Ground-state bootstrap of an anharmonic well in a magnetic field

A spinless particle of unit mass and charge moves in ℝ², with ħ = 1, in a uniform field B = 2 across the plane. H = ½(p − A)² + V, with A = ½B(−y, x) and
  V = x² + 0.25x⁴ + 2y² + 0.1y⁴ + 0.1xy².
Bound the ground energy E₀ on both sides.

Bounds, including those on V and trial energies, are rounded outwards (lower ones down, upper ones up). Widths, growth factors and percentages come from the printed numbers, and keep two significant digits.

Expanded,
  H = 0.5p_x² + 0.5p_y² − xp_y + yp_x + 0.25x⁴ + 0.1y⁴ + 0.1xy² + 1.5x² + 2.5y².
Means are averaged over the symmetry y → −y with complex conjugation. The equations of motion are
  i[H, x] = p_x + y
  i[H, y] = p_y − x
  i[H, p_x] = p_y − x³ − 0.1y² − 3x
  i[H, p_y] = −p_x − 0.4y³ − 0.2xy − 5y
and stationarity gives
  O = y: ⟨p_y⟩ − ⟨x⟩ = 0
  O = p_x: ⟨p_y⟩ − ⟨x³⟩ − 0.1⟨y²⟩ − 3⟨x⟩ = 0
  O = xy: ⟨xp_y⟩ + ⟨yp_x⟩ − ⟨x²⟩ + ⟨y²⟩ = 0
  O = xp_x: ⟨p_x²⟩ + ⟨xp_y⟩ + ⟨yp_x⟩ − ⟨x⁴⟩ − 0.1⟨xy²⟩ − 3⟨x²⟩ = 0
  O = yp_y: ⟨p_y²⟩ − ⟨xp_y⟩ − ⟨yp_x⟩ − 0.4⟨y⁴⟩ − 0.2⟨xy²⟩ − 5⟨y²⟩ = 0
No operator lowers the ground energy, so ⟨O†[H, O]⟩ ≥ 0:
  O = x − iy: −⟨xp_y⟩ + ⟨yp_x⟩ + ⟨x²⟩ + ⟨y²⟩ + 1 ≥ 0
  O = p_x + ip_y: −⟨p_x²⟩ − ⟨p_y²⟩ + ⟨x³p_y⟩ − 0.4⟨y³p_x⟩ − 0.2⟨xyp_x⟩ + 0.1⟨y²p_y⟩ + 3⟨xp_y⟩ − 5⟨yp_x⟩ + 1.5⟨x²⟩ + 0.6⟨y²⟩ + 0.1⟨x⟩ + 4 ≥ 0
  O = p_x − ip_y: ⟨p_x²⟩ + ⟨p_y²⟩ − ⟨x³p_y⟩ + 0.4⟨y³p_x⟩ + 0.2⟨xyp_x⟩ − 0.1⟨y²p_y⟩ − 3⟨xp_y⟩ + 5⟨yp_x⟩ + 1.5⟨x²⟩ + 0.6⟨y²⟩ + 0.1⟨x⟩ + 4 ≥ 0
  O = p_x − ix: −⟨p_x²⟩ + ⟨xp_y⟩ − ⟨yp_x⟩ − ⟨x⁴⟩ − 0.1⟨xy²⟩ − 1.5⟨x²⟩ + 2 ≥ 0
  O = p_y − iy: −⟨p_y²⟩ + ⟨xp_y⟩ − ⟨yp_x⟩ − 0.4⟨y⁴⟩ − 0.2⟨xy²⟩ − 4.4⟨y²⟩ + 0.1⟨x⟩ + 3 ≥ 0
Products of x and p are Weyl-ordered.

The lowest Landau level and V ≥ −0.001, which a sum of squares proves, give E₀ ≥ 0.999. With mixed moments, H equals 2 + v†Gv, where the positive pivots of G's Gaussian elimination show that it is a sum of squares:
  v = (p_y, ip_x, y², x², iy, x, 1), G = [0.5, −0.2463, 0, 0, −1.125, −0.5, 0; −0.2463, 0.5, 0.02874, −0.0022, 0.5, 0.9039, −0.00062; 0, 0.02874, 0.1, 0, −0.0041, 0.05, −0.02117; 0, −0.0022, 0, 0.25, 0.0003, 0, −0.07199; −1.125, 0.5, −0.0041, 0.0003, 2.54234, 1.031, 0.00009; −0.5, 0.9039, 0.05, 0, 1.031, 1.64398, −0.0022; 0, −0.00062, −0.02117, −0.07199, 0.00009, −0.0022, 0.0289], pivots ≈ 0.50, 0.38, 0.098, 0.25, 0.0033, 0.0019, 0.0036
So E₀ ≥ 2.

By themselves, squares O†O with O above weight 2 add nothing, since their leading terms can't cancel. They count in the rows that impose both ⟨O†O⟩ ≥ 0 and ⟨O†[H, O]⟩ ≥ 0. The weights are 1 for x and y and 2 for each momentum. The table has the least and greatest ⟨H⟩ that the constraints allow, for all O up to a weight, from exactly checked semidefinite duals. The width between them is relative to E₀ − min V ≈ 2.05.

constraints | free moments | lower | upper | width | seconds
squares only | 16 | 2.004 | none | — | 0.02
both, weight 2 | 13 | 2.004 | 2.114 | 0.054 | 0.04
both, weight 3 | 27 | 2.050849 | 2.0523 | 7.1×10⁻⁴ | 0.1
both, weight 4 | 43 | 2.05090805 | 2.0509096 | 7.6×10⁻⁷ | 0.4

A trial state with 46 oscillator states a mode gives E₀ ≤ 2.05090815. With constraints left out at weight 3, each bound's distance from the opposite end of the best interval, [2.05090805, 2.05090815], grows by the factor in brackets:

restriction | lower | upper
momenta appear in no product | 2.05030 (×10) | 2.112 (×44)
no O above weight 2 mixes variables | 2.05077 (×2.3) | 2.0527 (×1.3)
⟨O†[H, O]⟩ ≥ 0 only to weight 2, stationarity kept | 2.004 (×790) | 2.114 (×45)
⟨O†O⟩ only to weight 2 | 2.018 (×560) | 2.113 (×45)

With ⟨H⟩ at most the trial state's energy, the constraints bound other means, beside uncertified values.

mean of | certified at weight 3 | an optimum with squares only
L = xp_y − yp_x | [0.00573, 0.00588] | 0.010
x² + y² | [0.47872, 0.47891] | 0.50
x | [−0.00808, −0.00755] | −0.0075
x² − y² | [0.05142, 0.05168] | 0.072
(x² + y²)² | [0.4531, 0.4547] | 0.25

The trial states (x + iy)ᵐ exp(−(x² + y²)/4v) have energies
  m = 0: 0.25/v + 4v + 1.05v² ≤ 2.063 at v = 0.24
  m = 1: 0.5/v − 1 + 8v + 3.15v² ≤ 3.181 at v = 0.23
At B = 0, weight 3 and a trial state put the ground energy in [1.80032, 1.80043], so the diamagnetic shift is in [0.250478, 0.250589]. Keeping the zero-field state adds B²⟨x² + y²⟩/8 ≈ 0.2691, which is 7.4% above the shift's upper bound. In other fields, at weight 3:

B | E₀ | ⟨xp_y − yp_x⟩
1 | [1.8658, 1.8678] | [0.0026, 0.0035]
3 | [2.32906, 2.33003] | [0.0079, 0.0091]
4 | [2.67277, 2.67340] | [0.0102, 0.0114]